A spin-1 Coulomb problem with spin–orbit coupling along one axis, in a Zeeman field

In effective atomic units, H = ½p² + 0.2S_yp_z − 0.2S_z − 1/r, with spin-1 matrices S. Enclose E, the lowest level with L_z = m = 0 and odd parity under z → −z combined with 2S_z² − 1, in the 3D continuum.

Bounds, including intermediate ones, are rounded outwards (lower ones down, upper ones up), and each ε up to which W ≥ 0 is proved is rounded down. Gaps and percentages come from the printed numbers.

Without the attraction, H₀ has the lowest band ½p² − √((0.2p_z)² + 0.2²). At its minimum the spin lies along the field, and the energy is E₀ = −0.2.

Absorbing the coupling into a matrix gauge field costs at most 0.04/2, so the diamagnetic inequality gives E ≥ −0.5 − 0.02 − 0.2 = −0.72. Giving 0.43p² to the attraction puts its lowest level in this sector, n = 1, at −0.5/0.86. Then the band of H₀ − 0.43p² starts at −0.2²/0.28 − 0.14·0.2²/0.08 = −149/700. Together, E ≥ −0.7943. From above, the trial function e^(−λr) with nℓ, spin = 1s, 0 has ⟨H⟩ = 0.5λ² − λ, and λ = 1 gives E ≤ −0.5.

To prove E ≥ ε, show that H − ε has no negative eigenvalue. For a share t of the kinetic energy, write H − ε = [t(p² + λ²)/2 − 1/r] + W. The bracket is diagonal in the Sturmians, which are Coulomb functions with the common exponent λ and ⟨1/r⟩ = 1. Its entries are tλn − 1, with n = radial nodes + ℓ + 1, so only the first few are negative. If W ≥ 0, then W ≥ WP(PWP)⁻¹PW for any projector P (Aronszajn), and with P on a few Sturmians that leaves a finite matrix. For one function φ, with w = ⟨s, Wφ⟩ on each Sturmian s, the determinant changes sign, so that one negative eigenvalue is lifted, if ⟨φ, Wφ⟩ + Σw²/(tλn − 1) < 0. Sturmians left out of a table have w = 0.

Take t = 0.83, λ = 0.9 and ε = −0.544. Then the band of H₀ − 0.415p² starts at −0.2²/0.34 − 0.17·0.2²/0.08 ≥ −0.20265. That is at least ε + tλ²/2 = −0.20785, so W ≥ 0. For the single Sturmian φ with nℓ, spin = 1s, 0, which S_z annihilates,
  Wφ = [0.153/r + 0.139 + 0.2S_yp_z]φ.
The table has each operator's element between s and φ at λ = 1. By scaling, w is their sum with the weights 0.139/0.9 ≈ 0.15444 and 0.2, plus 0.153 for s = φ.
s (nℓ, spin) | overlap | S_yp_z | w | tλn − 1 | w²/(tλn − 1)
1s, 0 | 1 | 0 | 0.3074 | −0.253 | −0.3735
2s, 0 | −√2/2 | 0 | −0.1092 | 0.494 | 0.02414
2p, +1 | 0 | 1/2 | 0.1000 | 0.494 | 0.02024
2p, −1 | 0 | −1/2 | −0.1000 | 0.494 | 0.02024
The last column and ⟨φ, Wφ⟩ = 0.3074 add up to −0.0015 < 0. That lifts the bracket's only negative entry, so E ≥ −0.544.

A mixture φ = Σ c·s does better, at t = 0.79, λ = 0.9 and ε = −0.526. Then the band of H₀ − 0.395p² starts at −0.2. That covers ε + tλ²/2 = −0.20605. With ⟨X⟩ for ⟨s, Xφ⟩ at λ = 0.9,
  w = ⟨s, Wφ⟩ = 0.189·n·c + 0.121⟨1⟩ + 0.2⟨S_yp_z⟩ − 0.2⟨S_z⟩.
s (nℓ, spin) | c | ⟨1⟩ | ⟨S_yp_z⟩ | ⟨S_z⟩ | w | tλn − 1 | w²/(tλn − 1)
1s, 0 | 15 | 15.881 | −1.5000 | 0 | 4.4566 | −0.289 | −68.724
2s, 0 | 1 | −9.5629 | 0 | 0 | −0.77911 | 0.422 | 1.4384
2p, +1 | −2 | −4.4444 | 7.5000 | −4.4444 | 1.0951 | 0.422 | 2.8418
2p, −1 | 1 | 2.2222 | −7.5000 | −2.2222 | −0.40867 | 0.422 | 0.396
3s, 0 | 0 | −1.360828 | 0.8660254 | 0 | 0.0085449 | 1.133 | 6.44e-5
3p, +1 | 0 | 2.22222 | 0.707107 | 2.22222 | −0.034134 | 1.133 | 0.00103
3p, −1 | 0 | −1.1111 | −0.70711 | 1.1111 | −0.49809 | 1.133 | 0.219
3d, 0 | 0 | 0 | 2.4495 | 0 | 0.48990 | 1.133 | 0.212
Here Σ cw = 63.47 and the last column sums to −63.62. Their total is negative, so E ≥ −0.526.

Now P takes all Sturmians with n ≤ N. The upper bound is Rayleigh–Ritz's in the same shells, with its own λ, and both are checked in interval arithmetic.
N | functions | λ | t | lower | upper | gap/binding | seconds, given λ
1 | 1 | 0.9 | 0.83 | −0.543 | −0.500 | 0.13 | 0.009
2 | 4 | 0.9 | 0.8 | −0.52475 | −0.5228 | 0.0060 | 0.009
3 | 8 | 1 | 0.64 | −0.523982 | −0.523952 | 9.3e-5 | 0.009
5 | 21 | 1 | 0.64 | −0.5239707594 | −0.5239707513 | 2.5e-8 | 0.01
The binding energy obeys 0.3239707513 ≤ E₀ − E ≤ 0.3239707594, and relative gaps use its lower end. The earlier lower bounds fall short of the best upper one by 61% (diamagnetic inequality), 83% (shared kinetic energy), 6.2% (one-function projection) and 0.63% (mixture).

Perturbation theory from −1/2 adds −0.02 (ℓ = 1) at second order. Its total, −0.52000, is above the best upper bound by 1.2% of the binding energy.

At N = 3 and λ = 1, a small t leaves more Sturmians with tλn < 1, and a large t makes W ≥ 0 fail sooner:
t | 1/(tλ) | W ≥ 0 is proved up to ε = | lower
0.06 | 16.7 | −0.2300 | none found
0.2 | 5.00 | −0.3000 | none found
0.4 | 2.50 | −0.4000 | −0.524032
0.64 | 1.56 | −0.5200 | −0.523982
0.81 | 1.23 | −0.6053 | −0.6053

The best Ritz function's moments (uncertified), with the first trial's in brackets, are ⟨1/r⟩ ≈ 0.982 (1.00), ⟨r⟩ ≈ 1.55 (1.50), ⟨S_yp_z⟩ ≈ −0.233 (0) and ⟨S_z⟩ ≈ 0.0493 (0). The weights of ℓ = 0, 1 and 2 are 0.9312, 0.0677 and 0.0011.

Other levels, bounded the same way:
sector | level | lower | upper | level − E ≥ | ≤
m = 0, even parity | 1 | −0.70748 | −0.70746 | −0.18351 | −0.18348
m = 1, even parity | 1 | −0.32831 | −0.32830 | 0.19566 | 0.19568
m = 1, odd parity | 1 | −0.26167 | −0.26166 | 0.26230 | 0.26232

The sector's lowest level of H + gS_z is concave in g, and its slope is the mean ⟨S_z⟩. So the chords between lower bounds at ±g and E ≤ −0.5239707513 enclose that mean.
g | lower at g | lower at −g | mean ≥ | ≤
0.06 | −0.5217319161 | −0.5280529570 | 0.037 | 0.069
0.006 | −0.5236833661 | −0.5242756404 | 0.0478 | 0.0509
0.0006 | −0.5239412520 | −0.5240004416 | 0.04916 | 0.04949